Is there a gap in a qubit chain with the moves 001 ↔ 110 and 010 ↔ 111?

Each site of an infinite chain has the states |0⟩, |1⟩, and H = Σhᵢ, where hᵢ acts on 3 consecutive sites as P₁ + P₂ + P₃, with orthogonal projectors on
P₁: 2|001⟩ − |110⟩
P₂: |010⟩ − 3|111⟩
P₃: the span of |011⟩, |100⟩, |101⟩
Bound Δ, the infimum of the positive spectrum over all finite defects and domain walls between zero-energy states.

All bounds are rounded outwards (lower ones down, upper ones up). The percentage width comes from the printed bounds, as does the percentage after “at least”, which is rounded down.

Up to period 3, the repeating pattern on which no term acts is 0.

Upper bounds. H maps a finite defect in such patterns only to other shapes and positions of it, and any positive level among these is at least Δ (z is the Bloch phase per step, tried at ±1). A search of hundreds of defects for low levels gave this example:
- …000 1 000… reaches more than 1000 shapes. Keeping 3, 10, 40, 200, 1000 of them, always adding the narrowest neighbour (widths up to 3, 5, 7, 9, 12), and minimizing ⟨H²⟩/⟨H⟩, which ignores zero modes, gives Δ ≤ 1.744, 1.7242, 1.72347, 1.72346, 1.72346, the last at z = 1.

On 4 sites, h₁+h₂ splits the strings on which it acts into connected classes:
0001 0110: [[4,−2], [−2,6]]/5, characteristic polynomial 5x² − 10x + 4, eigenvalues (5 − √5)/5, (5 + √5)/5
0010 0111 1100: [[9,−3,−4], [−3,19,0], [−4,0,12]]/10, characteristic polynomial (x − 2)(50x² − 100x + 41), eigenvalues (10 − 3√2)/10, (10 + 3√2)/10, 2
0011 1101: [[9,−2], [−2,6]]/5, eigenvalues 1, 2
0100 1001 1110: [[11,0,−3], [0,18,−4], [−3,−4,11]]/10, characteristic polynomial (x − 2)(25x² − 50x + 23), eigenvalues (5 − √2)/5, (5 + √2)/5, 2
0101 1010 1111: [[11,0,−3], [0,11,−3], [−3,−3,18]]/10, eigenvalues 9/10, 11/10, 2
1000: 1
1011: 2

On 5 sites, h₁+h₂+h₃ has these lowest classes:
00001 00110 01011 10101 11010 11111: [[8,−4,0,0,0,0], [−4,20,0,0,−4,0], [0,0,21,0,0,−3], [0,0,0,21,0,−3], [0,−4,0,0,13,−3], [0,0,−3,−3,−3,27]]/10, characteristic polynomial (10x − 21)(1250x⁵ − 11125x⁴ + 37500x³ − 59285x² + 43404x − 11628), eigenvalues 0.652, 1.12, 1.89, 21/10, …
00010 00111 01100 11011: [[9,−3,−4,0], [−3,27,0,−4], [−4,0,22,0], [0,−4,0,22]]/10, characteristic polynomial 250x⁴ − 2000x³ + 5675x² − 6610x + 2521, eigenvalues 0.742, 1.99, 2.31, 2.96
00100 01001 01110 10011 11000 11101: [[19,0,−3,0,−4,0], [0,19,−4,0,0,−3], [−3,−4,21,0,0,0], [0,0,0,28,0,−4], [−4,0,0,0,12,0], [0,−3,0,−4,0,21]]/10, eigenvalues 1.00, 1.45, 1.87, 2.13, …
00101 01010 01111 10100 11001 11110: [[19,0,−3,0,−4,0], [0,12,−3,0,0,−3], [−3,−3,28,0,0,0], [0,0,0,21,0,−3], [−4,0,0,0,20,−4], [0,−3,0,−3,−4,20]]/10, eigenvalues 1.01, 1.44, 1.79, 2.19, …
01000 10010 10111 11100: [[11,0,0,−3], [0,19,−3,−4], [0,−3,29,0], [−3,−4,0,21]]/10, characteristic polynomial 500x⁴ − 4000x³ + 11420x² − 13680x + 5761, eigenvalues 1.00, 1.60, 2.40, 3.00
10000: 1

A short certificate, checked exactly, is M = 0.7{h₁,h₂} + 0.3{h₂,h₃} + {h₁,h₃} + ΣᵢΣ_P aᵢ(P) Pᵢ ≥ 0, where h = ΣP:
projector | a₁, a₂, a₃ | 1 − Σa
P₁ | −1, 0.17, 0.55 | 1.28
P₂ | −1.15, 0.3, 0.57 | 1.28
P₃ | 0.01, 0.15, −0.44 | 1.28
The anticommutators have total weight 1 at each distance up to 2, as in H², and farther terms commute and have products ≥ 0. So the translates of M add up to at most H² − 1.28H, and Δ ≥ 1.28.

Lower bounds. Let εₘ be the least nonzero level of m consecutive terms with open ends. Terms more than 2 apart commute, so their products are ≥ 0, and ‖h‖ ≤ 1. Squaring the block and adding its translates, as Knabe did, then gives Δ ≥ (mεₘ − 2²)/(m − 2). Gosset and Mozgunov's weights j(m + 1 − j) on the terms give (225/196)(ε₈ − 8/15) at m = 8. More flexibly, a semidefinite program makes Σᵢⱼhᵢhⱼ/(m − |i − j|) − γΣhᵢ/m + Y⊗1 − 1⊗Y ≥ 0 on the block, where Y acts on the excited states of m − 1 terms, within each class of strings that they connect. Over all translates Y cancels and only distant products are missing, so H² ≥ γH and Δ ≥ γ.
m | largest matrix | εₘ ≥ | in the class of | Knabe | Gosset–Mozgunov | unknowns in Y | γ | seconds
3 | 6 | 0.6520 | 00001 | none | none | 26 | 1.51 | 0.07
4 | 13 | 0.6699 | 000001 | none | none | 90 | 1.689 | 0.09
5 | 26 | 0.6727 | 0000001 | none | none | 397 | 1.7185 | 0.2
6 | 51 | 0.6728 | 00000001 | 0.0092 | none | 1653 | 1.72293 | 2
7 | 102 | 0.6729 | 000000001 | 0.142 | 0.0333 | – | not run | 0.04
8 | 205 | 0.6729 | 0000000001 | 0.230 | 0.160 | – | not run | 0.3

What mattered at m = 6. Each version of that inequality is limited by a worst block state (uncertified), whose products at distance 0, 1, … add up to about the best γ, in units of its energy. With Y = 0 it has ≈0, <1, <1, 10, 15, 75% of its energy on successive terms, whereas Y forces equal shares.
version | % of its energy in the leading parts of h | products by distance | γ
Y = 0 | P₁: 85, P₃: 15, the rest: <1 | 1.000, −0.125, −0.338, 0.008, 0.001, ≈0 | 0.545
no products beyond distance 2 | P₃: 72, P₁: 28, the rest: <1 | 1.000, −0.080, 0.608 | 1.52
full | P₃: 65, P₁: 33, P₂: 2 | 1.000, −0.072, 0.669, 0.103, 0.020, 0.004 | 1.72293

So 1.72293 ≤ Δ ≤ 1.72346, a width of 0.031% of the upper bound. The level ε₈ ≤ 0.6730, with ≈0, ≈0, ≈0, <1, 1, 9, 14, 76% of its energy on successive terms, lies at least 60% below Δ: the ends put it inside the bulk gap.